Weighted cluster bounds for the extended Hubbard model on the square lattice with diagonal bonds at n = 4/5

Spin-½ electrons move on an infinite two-dimensional lattice. The bond vectors, in the lattice basis, are of two types:
  α (sides): (1,0), (0,1), with t = 1, V = 1.5
  β (diagonals): (1,1), (1,−1), with t = −0.5, V = 0.75
Each site has eight bonds.

  H = Σ_bonds [−t T_ij + V n_i n_j] + Σ_sites U d_i,

with T_ij = Σ_σ (c†_iσ c_jσ + h.c.), n_i = n_i↑ + n_i↓ and d_i = n_i↑ n_i↓. Here U = 6. There are n = 4/5 electrons per site, and e is the ground-state energy per site. How well do clusters of 2 to 8 sites bound e from below?

Bounds are rounded outwards (lower ones down, upper ones up), and levels are rounded down unless marked “about”. Unless stated otherwise, gaps and percentages come from the printed numbers.

Single bonds. Sharing each site's terms equally among its bonds writes H − μ Σ n_i, with μ = 2, as a sum of two-site operators h.
  α, 2 per cell: h = −T_12 + 1.5 n_1 n_2 + 0.75(d_1 + d_2) − 0.25(n_1 + n_2). Its covalent and even ionic singlets form [[1, −2], [−2, 0.25]]. With N = 0 to 4 electrons the lowest levels are 0, −1.25, 0.625 − 0.125√265 ≥ −1.4099, 2 and 6.5.
  β, 2 per cell: h = 0.5 T_12 + 0.75 n_1 n_2 + 0.75(d_1 + d_2) − 0.25(n_1 + n_2). Its covalent and even ionic singlets form [[0.25, 1], [1, 0.25]]. The levels are 0, −0.75, −0.75, 1 and 3.5.
A cell has ⟨Σ n_i⟩ = 0.8, so e ≥ 2 × (−1.4099) + 2 × (−0.75) + 2 × 0.8 = −2.7198.

Upper bounds come from trial states. Uncorrelated sites, filled at random so as to minimize just the on-site terms, have energy 2.88. A Hartree–Fock state in a quadrupled cell (local spins up to 0.33, hardly any net spin) gives e ≤ 1.9317. Separate strips holding 3/4 of the bonds, in matrix-product states of bond dimension 120, give e ≤ 1.9419. A gap is the distance from a lower bound to 1.9317, relative to the energy 2.88 − 1.9317 = 0.9483 gained over the uncorrelated sites.

Anderson's clusters. Averaging a ground state over the lattice's symmetries keeps its energy and gives equivalent terms equal means. So if a cluster operator h has the same total coefficient, for each type of term, as one cell of H − μ Σ n_i, then e − 0.8μ = ⟨h⟩, which is at least the lowest level λ of h over all sectors of particle number and Sᶻ. Each bound has its own best μ, and a cluster's means refer to a mixture of the lowest states of h with the right density. The table gives the lower bound on e when each total is shared equally, and when the shares are optimized. Sites are named by position, so 10 is the site at (1,0).
row | sites | shape | bonds | largest sector | equal weights | optimized | gap | seconds
(a) | 00 01 10 | triangle | 2α 1β | 9 | 0.4275 | 0.4275 | 159% | <0.1
(b) | 00 01 10 11 | complete graph | 4α 2β | 36 | 1.1930 | 1.1930 | 78% | <0.1
(c) | 00 01 02 10 11 | five triangles | 5α 3β | 100 | 0.5778 | 1.2332 | 74% | 0.8
(d) | 00 01 02 10 11 12 | eight triangles | 7α 4β | 400 | 0.8587 | 1.3977 | 56% | 0.7
(e) | 01 02 10 11 12 20 21 | ten triangles | 8α 6β | 1225 | 0.9468 | 1.4519 | 51% | 2
(f) | 00 01 02 10 11 12 21 | ten triangles | 8α 6β | 1225 | 0.8454 | 1.4527 | 51% | 3
(g) | 00 01 02 10 11 12 20 21 | 13 triangles | 10α 7β | 4900 | 0.9148 | 1.5215 | 43% | 20
With equal weights (c), (d), (e), (f) and (g) each lose to some smaller cluster. Optimized, (c) with 5 sites beats every equal-weight row.

Number the sites as listed, from 1. Row (c) has bonds α 12 14 23 25 45, β 15 24 35. Its optimized weights, at μ = 8.07, round to
  h = −0.45 T_12 − 0.45 T_14 − 0.09 T_23 − 0.6 T_25 − 0.41 T_45 + 0.44 T_15 + 0.47 T_24 + 0.09 T_35 + 0.96 d_1 + 2.29 d_2 + 0.06 d_3 + 0.96 d_4 + 1.73 d_5 + 0.86 n_1 n_2 + 0.18 n_1 n_4 + 0.53 n_2 n_3 + 0.64 n_2 n_5 + 0.79 n_4 n_5 + 0.55 n_1 n_5 + 0.65 n_2 n_4 + 0.3 n_3 n_5 − 1.36 n_1 − 2.59 n_2 − 0.63 n_3 − 1.39 n_4 − 2.1 n_5.
With 0, 1, 2, … electrons the lowest levels are about 0.00, −3.02, −4.81, −5.229, −5.228, −5.228, −5.216, −4.36, −2.28, 2.19, 7.86. The proved minimum gives e ≥ −5.2289 + 8.07 × 0.8 = 1.2271. A separate certificate, not shown, has less rounded coefficients, and its own minimum over all particle numbers gives 1.2332.

Row (d) has bonds α 12 14 23 25 36 45 56, β 15 24 26 35. Its optimized weights, at μ = 7.34, round to
  h = −0.99(T_12 + T_23 + T_45 + T_56)/4 − 0.48(T_14 + T_36)/2 − 0.53 T_25 + (T_15 + T_24 + T_26 + T_35)/4 + 2.33(d_1 + d_3 + d_4 + d_6)/4 + 3.67(d_2 + d_5)/2 + 2.26(n_1 n_2 + n_2 n_3 + n_4 n_5 + n_5 n_6)/4 + 0.27(n_1 n_4 + n_3 n_6)/2 + 0.47 n_2 n_5 + 1.5(n_1 n_5 + n_2 n_4 + n_2 n_6 + n_3 n_5)/4 − 3.32(n_1 + n_3 + n_4 + n_6)/4 − 4.02(n_2 + n_5)/2.
The levels are about 0.00, −2.54, −4.17, −4.470, −4.474, −4.477, −4.482, −4.16, −3.77, −2.49, −0.19, 4.10, 9.32. The proved minimum gives e ≥ −4.4820 + 7.34 × 0.8 = 1.3900. A separate certificate with less rounded coefficients gives 1.3977.

Row (f) has bonds α 12 14 23 25 36 45 56 57, β 15 24 26 35 47 67. In its certificate, at μ = 7.55, h is the sum over rows of the coefficient times the average of the operators.
operators | equal share | mean at equal shares (uncertified) | optimized coefficient, rounded
T_ij on α bonds, total −2:
  T_12, T_23 | 1/4 | 0.84 | −0.42
  T_14, T_36 | 1/4 | 1.42 | −0.4
  T_25 | 1/8 | 0.13 | −0.53
  T_45, T_56 | 1/4 | −0.02 | −0.57
  T_57 | 1/8 | 0.32 | −0.08
T_ij on β bonds, total 1:
  T_15, T_35 | 1/3 | 0.08 | 0.48
  T_24, T_26 | 1/3 | 0.03 | 0.43
  T_47, T_67 | 1/3 | −0.87 | 0.09
d_i, total 6:
  d_1, d_3 | 2/7 | 0.31 | 0.79
  d_2 | 1/7 | 0.02 | 1.18
  d_4, d_6 | 2/7 | 0.07 | 1.18
  d_5 | 1/7 | 0.0003 | 2.62
  d_7 | 1/7 | 0.21 | 0.23
n_i n_j on α bonds, total 3:
  n_1 n_2, n_2 n_3 | 1/4 | 0.42 | 0.59
  n_1 n_4, n_3 n_6 | 1/4 | 0.75 | 0.16
  n_2 n_5 | 1/8 | 0.01 | 0.36
  n_4 n_5, n_5 n_6 | 1/4 | 0.03 | 1.27
  n_5 n_7 | 1/8 | 0.02 | 0.62
n_i n_j on β bonds, total 1.5:
  n_1 n_5, n_3 n_5 | 1/3 | 0.05 | 0.78
  n_2 n_4, n_2 n_6 | 1/3 | 0.33 | 0.42
  n_4 n_7, n_6 n_7 | 1/3 | 0.79 | 0.3
n_i, total −7.55:
  n_1, n_3 | 2/7 | 1.22 | −1.16
  n_2 | 1/7 | 0.42 | −1.13
  n_4, n_6 | 2/7 | 0.78 | −1.71
  n_5 | 1/7 | 0.04 | −2.79
  n_7 | 1/7 | 1.13 | −0.76
The levels are about 0.00, −3.01, −4.25, −4.586, −4.582, −4.589, −4.589, −4.557, −4.53, −4.22, −3.81, −2.87, −1.06, 2.84, 8.90. The proved minimum gives e ≥ −4.5894 + 7.55 × 0.8 = 1.4506. A separate certificate with less rounded coefficients gives 1.4527. Equal weights let ⟨T_14⟩ exceed ⟨T_45⟩ by 1.44, and the optimum brings both to about 0.55.

Reweighting (f) gains 0.6073, or 56% of its gap at equal weights. By the unrounded bounds of separate runs, reweighting only n_i gives 70% of that gain, only T_ij gives 64%, only n_i n_j gives 52% and only d_i gives 33%. Reweighting all but n_i gives 90%, all but T_ij gives 81%, all but n_i n_j gives 96% and all but d_i gives 89%.

The gap 0.4790 of (f) splits among the terms of H by the difference of their uncertified means:
term | coefficient per site | mean in the bound | in the best trial state | part of the gap
T_ij on α bonds | −2 | 0.5504 | 0.4954 | 0.1100
T_ij on β bonds | 1 | −0.3965 | −0.1421 | 0.2544
d_i | 6 | 0.0508 | 0.0547 | 0.0234
n_i n_j on α bonds | 3 | 0.5787 | 0.5967 | 0.0540
n_i n_j on β bonds | 1.5 | 0.6061 | 0.6309 | 0.0372

Result: 1.5215 ≤ e ≤ 1.9317, a gap of 43%. The lower bound comes from row (g), by a separate certificate that is not shown.